Two bosons in a triple well, in one dimension

Two bosons (ħ = m = 1) move in the continuum on the whole line, in the potential v(x) = −4.5/cosh²(x + 2) − 4.5/cosh²(x) − 4.5/cosh²(x − 2). They have the Gaussian repulsion w(r) = exp(−r²). E is the lowest level, and E′ the second level.

Bounds, including those on v, orbital energies and Onsager's cost, are rounded outwards (lower ones down, upper ones up). Gaps come from the printed numbers.

Cutting the line at ±6 with Neumann conditions can only lower E, and v ≥ −0.007 outside. With one or two particles out there, their repulsion dropped and the rest bounded as below, the energy is at least −4.342 − 0.007 = −4.349 or −2 × 0.007 = −0.014. So a lower bound for |x| < 6 holds on the whole line, up to −4.349.

Inside the cuts, orbitals 1 to 4 have energies of at least −4.342, −3.851, −3.454, −2.289. Dropping w gives E ≥ −2 × 4.342 = −8.684.

Onsager: w is positive definite, so the two particles with countercharges 0.4, 0.9 and 0.4 at −2, 0 and 2 have energy ≥ 0, self-terms included. In place of their repulsion, v gains 0.4w(|x + 2|) + 0.9w(|x|) + 0.4w(|x − 2|), at a cost of ½(2 + 0.4² + 0.9² + 0.4²)w(0) + 0.72w(2) + 0.16w(4) ≤ 1.579. The new levels inside the cuts give E ≥ −2 × 3.717 − 1.579 = −9.013, worse than dropping w.

A preliminary trial state gives E ≤ −8.32. Bazley's inequality w ≥ P[P(w + c)⁻¹P]⁻¹P − c holds for any projection P and shift c > 0. If P keeps the orbital products with energy under the cutoff −8.32 + c, all others stay at or above −8.32, and a finite matrix gives the bound. For the orbitals (1,1) alone, ⟨w⟩ ≈ 0.462 would become 1/3.5651 − 0.1 ≈ 0.180 at c = 0.1. The cutoff −8.22 keeps one state and gives −8.503. The final trial state's main configurations in the first eight orbitals have these uncertified weights.
orbitals | energy | in that matrix's lowest state | in the final trial state
(1,1) | −2 × 4.342 = −8.684 | 1.0000 | 0.8960
(1,3) | −4.342 − 3.454 = −7.796 | left out | 0.0634
(2,2) | −2 × 3.851 = −7.702 | left out | 0.0339
(3,3) | −2 × 3.454 = −6.908 | left out | 0.0046
(2,4) | −3.851 − 2.289 = −6.140 | left out | 0.0015
(4,4) | −2 × 2.289 = −4.578 | left out | 0.0004
all others | – | under 0.0005 | 0.0002

Rayleigh–Ritz with walls at ±6 gives upper bounds, and gaps are relative to w's effect, 0.357.
c | cutoff | Neumann states | lower | upper | gap | time
0.1 | −8.22 | 1 | −8.51 | −8.22 | 81% | 20 ms
1 | −7.32 | 4 | −8.340 | −8.313 | 7.6% | 20 ms
3 | −5.32 | 10 | −8.3280 | −8.3246 | 0.95% | 20 ms
5 | −3.32 | 26 | −8.32724 | −8.32670 | 0.15% | 20 ms
10 | 1.68 | 81 | −8.327141 | −8.327126 | 0.0042% | 30 ms
Neumann cuts at ±3 give −8.396 inside and −6.292 outside, and walls there give −8.277. Neumann cuts at ±4 give −8.328 inside and −4.667 outside, and walls there give −8.326. Altogether −8.327141 ≤ E ≤ −8.327126.

The same method encloses the other states.
state | bound without w (inside the cuts) | main orbitals and weight | lower | upper | minus E
second level | −8.193 | (1,2), 94% | −7.8928566 | −7.8928473 | [0.4342694, 0.4342937]
third level | −7.796 | (2,2), 52% | −7.5399682 | −7.5399666 | [0.7871578, 0.7871744]

Other repulsions give:
w | E | E′ − E
0.1 exp(−r²) | [−8.63760, −8.63759] | [0.48329, 0.48331]
0.25 exp(−r²) | [−8.57375, −8.57374] | [0.47206, 0.47208]
0.5 exp(−r²) | [−8.47812, −8.47810] | [0.45553, 0.45556]
1.5 exp(−r²) | [−8.22259, −8.22258] | [0.42924, 0.42926]